Bounds on the lowest ²E and ⁴A₂ levels of He₄H⁶⁺ (square pyramid, R = 1.25 bohr)

Three electrons move in the continuum around fixed nuclei: H is the apex of a square pyramid with every edge R, and He(1), He(2), He(3) and He(4) go round its base, where R = 1.25. In atomic units Ĥ = h₁ + h₂ + h₃ + 1/r₁₂ + 1/r₁₃ + 1/r₂₃, with h = −∇²/2 − 1/r_H − 2/r_He(1) − 2/r_He(2) − 2/r_He(3) − 2/r_He(4). Energies omit the nuclear repulsion, 4·2/1.25 + 4·4/1.25 + 2·4/1.768 ≈ 23.725. The point group is C4v, with H at (0, 0, 0.79) and He(1) at (0.88, 0, −0.10) and the others placed by symmetry. In each of the sectors ²E (transforming like x) and ⁴A₂ (transforming like xy(x² − y²)), the levels are E₀ ≤ E₁ ≤ …, with each multiplet counted once. Enclose E₀.

Bounds are rounded outwards (lower ones and ρ down, upper ones up). Percentage gaps come from the printed numbers.

The simplest bound unites the centres. With the hydrogen-like g_A = −∇²/2 − 9/r_A, h = (1/9)g_H + (2/9)g_He(1) + (2/9)g_He(2) + (2/9)g_He(3) + (2/9)g_He(4), so dropping the repulsion and filling each g's shells gives at least −91.125 for doublets (1s² 2s) and −60.75 for quartets (1s 2s 2p). The states of h below −2.1 are counted by the eigenvalues above 1 of its Birman–Schwinger kernel. Expanding that in 1925 Sturmians, with a bound on the rest, shows that eigenvalue number 27 is at most 0.966, so there are only 26: 8×a₁ + 6×e + 3×b₁ + 3×b₂. Gaussian orbitals |i⟩ approximate those, and 3×e + 2×a₁ + b₂ more allow for correlation. Bounds on their residuals prove h ≥ Σ eᵢ|i⟩⟨i| − 2.1(1 − P), where P projects on all 35. These are the main ones used below, with their radius about the centre of charge, their mean inverse distance from each kind of centre (which shows where they sit) and their e:

orbital | √⟨r²⟩ | ⟨1/r_H⟩ | ⟨1/r_He(1)⟩ | e
1a₁ | 0.878 | 1.05 | 1.14 | −8.277
1e | 1.07 | 0.82 | 1.15 | −6.710
2a₁ | 1.16 | 1.46 | 0.82 | −5.436
1b₁ | 1.21 | 0.74 | 1.17 | −5.337
2e | 1.6 | 0.77 | 0.69 | −3.714
3e | 2.1 | 0.52 | 0.60 | −3.275

Without repulsion a configuration has its bare energy, the sum of its e. Bazley's projection restores part of the repulsion: by Cauchy–Schwarz, 1/r₁₂ is at least the operator that is (Q r₁₂ Q)⁻¹ on a set Q of orbital pairs and 0 elsewhere. One use of it is to split Ĥ into pairs, as half the sum of hᵢ + hⱼ + 2/rᵢⱼ. Each term is then above −13.572 (³E) as a triplet and −14.635 (¹A₁) as a singlet. That gives (3/4)(−13.572 − 14.635) ≥ −21.156 for doublets, which have on average 3/2 pairs of each kind, and (3/2)(−13.572) ≥ −20.358 for quartets, whose three pairs are all triplets. With the three projected repulsions kept together, a state with an electron outside P is only known to lie above the other two electrons' bound plus that electron's −2.1. That is a ceiling on the bounds, at −15.551 − 2.1 = −17.651 for doublets and −14.267 − 2.1 = −16.367 for quartets. With all pairs in Q, the sectors with the lowest bounds are:

sector | lowest configuration | bare | configurations | E₀ ≥
²E | (1a₁)² 1e | −8.277 − 8.277 − 6.710 = −23.264 | 3570 | −20.652
²B₁ | (1a₁)² 1b₁ | −8.277 − 8.277 − 5.337 = −21.891 | 1733 | −19.490
²A₁ | (1a₁)² 2a₁ | −8.277 − 8.277 − 5.436 = −21.990 | 1957 | −19.474
²B₂ | 1a₁ (1e)² | −8.277 − 6.710 − 6.710 = −21.697 | 1833 | −19.320
²A₂ | 1a₁ (1e)² | −8.277 − 6.710 − 6.710 = −21.697 | 1617 | −18.980
⁴A₂ | 1a₁ (1e)² | −8.277 − 6.710 − 6.710 = −21.697 | 822 | −19.517
⁴E | 1a₁ 1e 2a₁ | −8.277 − 6.710 − 5.436 = −20.423 | 1632 | −18.277
⁴B₁ | 1a₁ 2a₁ 1b₁ | −8.277 − 5.436 − 5.337 = −19.050 | 802 | −16.956
⁴B₂ | (1e)² 1b₁ | −6.710 − 6.710 − 5.337 = −18.757 | 835 | −16.811
⁴A₁ | 1a₁ 1e 2e | −8.277 − 6.710 − 3.714 = −18.701 | 822 | −16.776

The next bare energies in ²E are 1a₁ 1e 2a₁ at −20.423, 1a₁ 1e 1b₁ at −20.324 and (1a₁)² 2e at −20.268. The next bare energies in ⁴A₂ are (1e)² 2a₁ at −18.856, 1a₁ 1e 2e at −18.701 and 1a₁ 1e 3e at −18.262. With Q limited to pairs of the lowest orbitals (50 s in all), the ceiling and the first two levels' bounds are:

orbitals | ²E ceiling | E₀ ≥ | E₁ ≥ | ⁴A₂ ceiling | E₀ ≥ | E₁ ≥
3 | −17.733 | −20.867 | −19.763 | −16.426 | −19.681 | −18.163
4 | −17.725 | −20.858 | −19.664 | −16.426 | −19.681 | −18.041
5 | −17.720 | −20.822 | −19.335 | −16.418 | −19.662 | −18.033
7 | −17.694 | −20.769 | −19.309 | −16.397 | −19.605 | −18.012
12 | −17.685 | −20.734 | −18.348 | −16.388 | −19.580 | −17.051
17 | −17.676 | −20.718 | −18.231 | −16.384 | −19.569 | −16.857
26 | −17.674 | −20.710 | −18.215 | −16.382 | −19.562 | −16.826
31 | −17.656 | −20.669 | −18.195 | −16.370 | −19.530 | −16.813
35 | −17.651 | −20.652 | −18.177 | −16.367 | −19.517 | −16.797

For a normalized ψ of K symmetrized correlated Gaussians, λ = ⟨Ĥ⟩ is an upper bound and r = (Ĥ − λ)ψ is the residual. If λ < ρ ≤ E₁, then (Ĥ − E₀)(Ĥ − ρ) ≥ 0, which gives Temple's E₀ ≥ λ − ‖r‖²/(ρ − λ). Even with half its kinetic energy, h is certified to stay above −10.4. So with T the electrons' kinetic energy and any s > 0, Ĥ + c ≥ (T + s)/2 for c = 31.2 + s/2. Dividing the product by Ĥ + c discounts the residual's short wavelengths, and gives the weighted bound E₀ ≥ λ − μ(ρ + c)/(ρ − λ) for a certified μ ≥ 2⟨r|(T + s)⁻¹|r⟩. Both norms are rounded up far enough to cover the rounding of λ.

²E has ρ = −18.177, s = 5 and c = 33.7:

K | λ | ‖r‖² | μ | Temple's bound | weighted bound | seconds
2 | −20.066 | 15.6 | 0.652 | −28.33 | −25.424 | 0.4
4 | −20.413 | 12.0 | 0.252 | −25.78 | −22.163 | 1
8 | −20.487 | 10.2 | 0.140 | −24.91 | −21.428 | 2.2
16 | −20.538 | 6.40 | 0.0584 | −23.25 | −20.922 | 5.9
32 | −20.558 | 4.38 | 0.0244 | −22.40 | −20.718 | 19
64 | −20.5669 | 2.37 | 0.00819 | −21.559 | −20.6201 | 61
128 | −20.5695 | 1.47 | 0.00231 | −21.184 | −20.5845 | 260

In the last row ρ − λ = 2.3925, so the weighted bound subtracts 0.00231·15.523/2.3925 ≤ 0.0150.

⁴A₂ has ρ = −16.797, s = 5 and c = 33.7:

K | λ | ‖r‖² | μ | Temple's bound | weighted bound | seconds
1 | −19.103 | 18.7 | 0.633 | −27.22 | −23.743 | 0.2
2 | −19.360 | 14.3 | 0.226 | −24.94 | −20.851 | 0.5
4 | −19.428 | 9.15 | 0.0938 | −22.91 | −20.031 | 1.2
8 | −19.464 | 7.11 | 0.0430 | −22.13 | −19.737 | 3.4
16 | −19.4804 | 4.05 | 0.0151 | −20.99 | −19.5756 | 9.9
32 | −19.4858 | 2.15 | 0.00385 | −20.286 | −19.5101 | 39
64 | −19.48723 | 1.05 | 0.000952 | −19.878 | −19.49322 | 130

In the last row ρ − λ = 2.69023, so the weighted bound subtracts 0.000952·16.903/2.69023 ≤ 0.00599.

Here are the lower bounds together. In brackets is each one's gap to the best upper bound, relative to the ionization energy (the ion's ground energy, from a separate trial function, less this level's upper bound: −15.512 + 20.569 = 5.057 for ²E) and the mean electron repulsion (2.143 for ⁴A₂).

method | ²E | ⁴A₂
united centres | −91.125 (1395%) | −60.75 (1925%)
bare | −23.264 (53%) | −21.697 (103%)
pairs | −21.156 (12%) | −20.358 (41%)
Bazley, 35 orbitals | −20.652 (1.6%) | −19.517 (1.4%)
Temple | −21.184 (12%) | −19.878 (18%)
weighted | −20.5845 (0.30%) | −19.49322 (0.28%)
E₀ ∈ | [−20.5845, −20.5695] | [−19.49322, −19.48723]

⁴A₂ − ²E is in [1.07628, 1.09727], and the first row whose bound on ⁴A₂ proves that order is "pairs". Adding at least 23.725 for the centres puts ²E above 3.140, at least 9.140 above separated ground-state He⁺ + He⁺ + He⁺ + He²⁺ + H⁺ (−2 − 2 − 2 = −6). Adding at least 23.725 for the centres puts ⁴A₂ above 4.231, at least 10.231 above separated ground-state He⁺ + He⁺ + He⁺ + He²⁺ + H⁺. The lowest doublet is ²E, as the same methods give ²B₁ ≥ −19.490, ²A₁ ≥ −19.474, ²B₂ ≥ −19.320 and at least −18.980 in every other sector. The lowest quartet is ⁴A₂, as the same methods give ⁴E ≥ −18.277, ⁴B₁ ≥ −16.956, ⁴B₂ ≥ −16.811 and at least −16.776 in every other sector. The last trial functions have these means, which are not bounds (Σ runs over the electrons or their pairs, and equivalent centres are averaged):

state | kinetic energy | r₁₂ | Σ1/rᵢⱼ | Σ1/r_H | Σ1/r_He(1)
²E | 6.637 | 1.43 | 2.540 | 2.836 | 3.364
⁴A₂ | 8.064 | 1.57 | 2.143 | 2.619 | 3.384